Ground-state bootstrap of two planar rotors with chiral coupling

The angles φⱼ have period 2π, and nⱼ = −i ∂/∂φⱼ has no cut-off. H = n₁² + n₂² + V, with
  V = −2 cos φ₁ − 2 cos φ₂ + 2 cos 2φ₁ + 2 sin(φ₁ − φ₂).
Bound the ground energy E₀ on both sides.

Bounds are rounded outwards (lower ones down, upper ones up). Gaps and growth factors come from the printed numbers.

For an angle θ, write i[H, θ] = 2κm with [θ, m] = i, and V′ = i[m, V]. The stationarity of m sin tθ is the recursion 2κt⟨m cos tθ m⟩ = ⟨V′ sin tθ⟩ − ½κt³⟨cos tθ⟩. For instance, at t = 1:
  θ = 2φ₁: κ = 4, m = 0.5n₁, V′ = sin φ₁ − 2 sin 2φ₁ + cos(φ₁ − φ₂)
    ⟨m cos θ m⟩ = (−2 + ⟨cos φ₁⟩ − 4⟨cos 2φ₁⟩ + ⟨sin(φ₁ + φ₂)⟩ − ⟨cos 3φ₁⟩ + 2⟨cos 4φ₁⟩ + ⟨sin(3φ₁ − φ₂)⟩)/16
  θ = φ₁: κ = 1, m = n₁, V′ = 2 sin φ₁ − 4 sin 2φ₁ + 2 cos(φ₁ − φ₂)
    ⟨m cos θ m⟩ = 0.5 − 1.25⟨cos φ₁⟩ + 0.5⟨sin φ₂⟩ − 0.5⟨cos 2φ₁⟩ + ⟨cos 3φ₁⟩ + 0.5⟨sin(2φ₁ − φ₂)⟩
  θ = φ₁ − φ₂: κ = 2, m = 0.5n₁ − 0.5n₂, V′ = sin φ₁ − sin φ₂ − 2 sin 2φ₁ + 2 cos(φ₁ − φ₂)
    ⟨m cos θ m⟩ = 0.125⟨cos φ₁⟩ + 0.125⟨cos φ₂⟩ − 0.25⟨cos(φ₁ + φ₂)⟩ − 0.25⟨cos(φ₁ − φ₂)⟩ − 0.125⟨cos(2φ₁ − φ₂)⟩ − 0.125⟨cos(φ₁ − 2φ₂)⟩ + 0.25⟨cos(3φ₁ − φ₂)⟩ + 0.25⟨sin(2φ₁ − 2φ₂)⟩

For a real periodic F, H is the local energy ε = (H exp F)/exp F plus a positive form in the operators ∂ⱼ − ∂ⱼF. Take
  F = 0.4 cos φ₁ + 0.8 cos φ₂ − 0.3 cos 2φ₁ − 0.4 sin(φ₁ − φ₂)
  ∂₁F = −0.4 sin φ₁ + 0.6 sin 2φ₁ − 0.4 cos(φ₁ − φ₂)
  ∂₂F = −0.8 sin φ₂ + 0.4 cos(φ₁ − φ₂)
  ε = −0.74 − 1.36 cos φ₁ + 0.32 sin φ₁ − 1.2 cos φ₂ − 0.16 sin φ₂ + 0.88 cos 2φ₁ + 0.24 sin(φ₁ + φ₂) + 1.2 sin(φ₁ − φ₂) + 0.32 cos 2φ₂ − 0.24 cos 3φ₁ − 0.16 sin(2φ₁ − φ₂) − 0.32 sin(φ₁ − 2φ₂) + 0.18 cos 4φ₁ + 0.24 sin(3φ₁ − φ₂) − 0.16 cos(2φ₁ − 2φ₂)
A sum of squares proves ε ≥ −3.69, so E₀ ≥ −3.69. With more harmonics,
  F = 0.47 cos φ₁ − 0.55 sin φ₁ + 1.14 cos φ₂ − 0.22 cos 2φ₁ − 0.36 sin(φ₁ − φ₂) − 0.06 cos 2φ₂ + 0.02 sin(φ₁ − 2φ₂)
  ε = −1.1461 − 1.3232 cos φ₁ + 0.1072 sin φ₁ − 0.8996 cos φ₂ − 0.1692 sin φ₂ + 1.0792 cos 2φ₁ − 0.2585 sin 2φ₁ + 0.1152 sin(φ₁ + φ₂) + 1.2344 sin(φ₁ − φ₂) + 0.4208 cos 2φ₂ + 0.0094 sin 2φ₂ − 0.2068 cos 3φ₁ + 0.242 sin 3φ₁ − 0.198 cos(2φ₁ − φ₂) − 0.1692 sin(2φ₁ − φ₂) − 0.0088 sin(φ₁ + 2φ₂) − 0.3104 sin(φ₁ − 2φ₂) − 0.1368 cos 3φ₂ + 0.0968 cos 4φ₁ + 0.1584 sin(3φ₁ − φ₂) − 0.1186 cos(2φ₁ − 2φ₂) + 0.0094 sin(2φ₁ − 2φ₂) + 0.0888 sin(φ₁ − 3φ₂) + 0.0072 cos 4φ₂ − 0.0088 sin(3φ₁ − 2φ₂) + 0.0216 cos(2φ₁ − 3φ₂) − 0.0048 sin(φ₁ − 4φ₂) − 0.001 cos(2φ₁ − 4φ₂)
Now ε ≥ −3.43, so E₀ ≥ −3.43.

At level L, an operator O combines products of up to L of V's exponentials, and of up to L − 1 with one nⱼ. Every state has ⟨O†O⟩ ≥ 0, and the ground state is stationary and has ⟨O†[H, O]⟩ ≥ 0 too. The least and greatest ⟨H⟩ that they allow bound E₀, by exactly checked semidefinite duals. The gap is from the lower bound to the best trial energy, relative to the energy gained from V, −E₀ ≈ 3.05.

L | operators | lower, from ⟨O†O⟩ alone | lower | upper | gap | seconds
1 | 11 | −3.27 | −3.21 | none | 0.051 | 0.06
2 | 45 | −3.0627 | −3.0560 | −2.21 | 6.6×10⁻⁴ | 3

Trial states give E₀ ≤ −3.002 (a product state) and E₀ ≤ −3.0540 (all |nⱼ| ≤ 15). With constraints left out at level 2:

restriction | lower | distance from the best trial energy grows by
⟨O†[H, O]⟩ ≥ 0 only at level 1, stationarity kept | −3.0619 | ×4.0
no product of two exponentials | −3.067 | ×6.5
no new operator uses φ₁ | −3.0572 | ×1.6
no new operator uses φ₁ − φ₂ | −3.0575 | ×1.8
no new operator uses φ₂ | −3.0606 | ×3.3

The constraints bound other means too. The last two columns are uncertified.

mean of | certified at level 2, with ⟨H⟩ ≤ the trial energy | an optimum of ⟨O†O⟩ ≥ 0 at level 1 | product state
sin(φ₁ − φ₂) | [−0.7117, −0.7071] | −0.67 | −0.67
cos φ₁ | [0.3020, 0.3052] | 0.30 | 0.30
cos φ₂ | [0.7869, 0.7911] | 0.74 | 0.80
cos 2φ₁ | [−0.3952, −0.3918] | −0.45 | −0.41
n₁² | [0.737, 0.754] | 0.61 | 0.77
n₁n₂ | [−0.1328, −0.1288] | −0.11 | 0 within 10⁻⁴
cos(φ₁ − φ₂) | [0.1423, 0.1448] | 0.17 | 0.13
n₂² | [0.587, 0.599] | 0.45 | 0.60

Second-order perturbation theory gives −5.50, which is provably too low. The harmonic approximation min V + ½Σω, with min V ≈ −6.222 and ω ≈ 2.59, 4.53, gives −2.662, which is provably too high.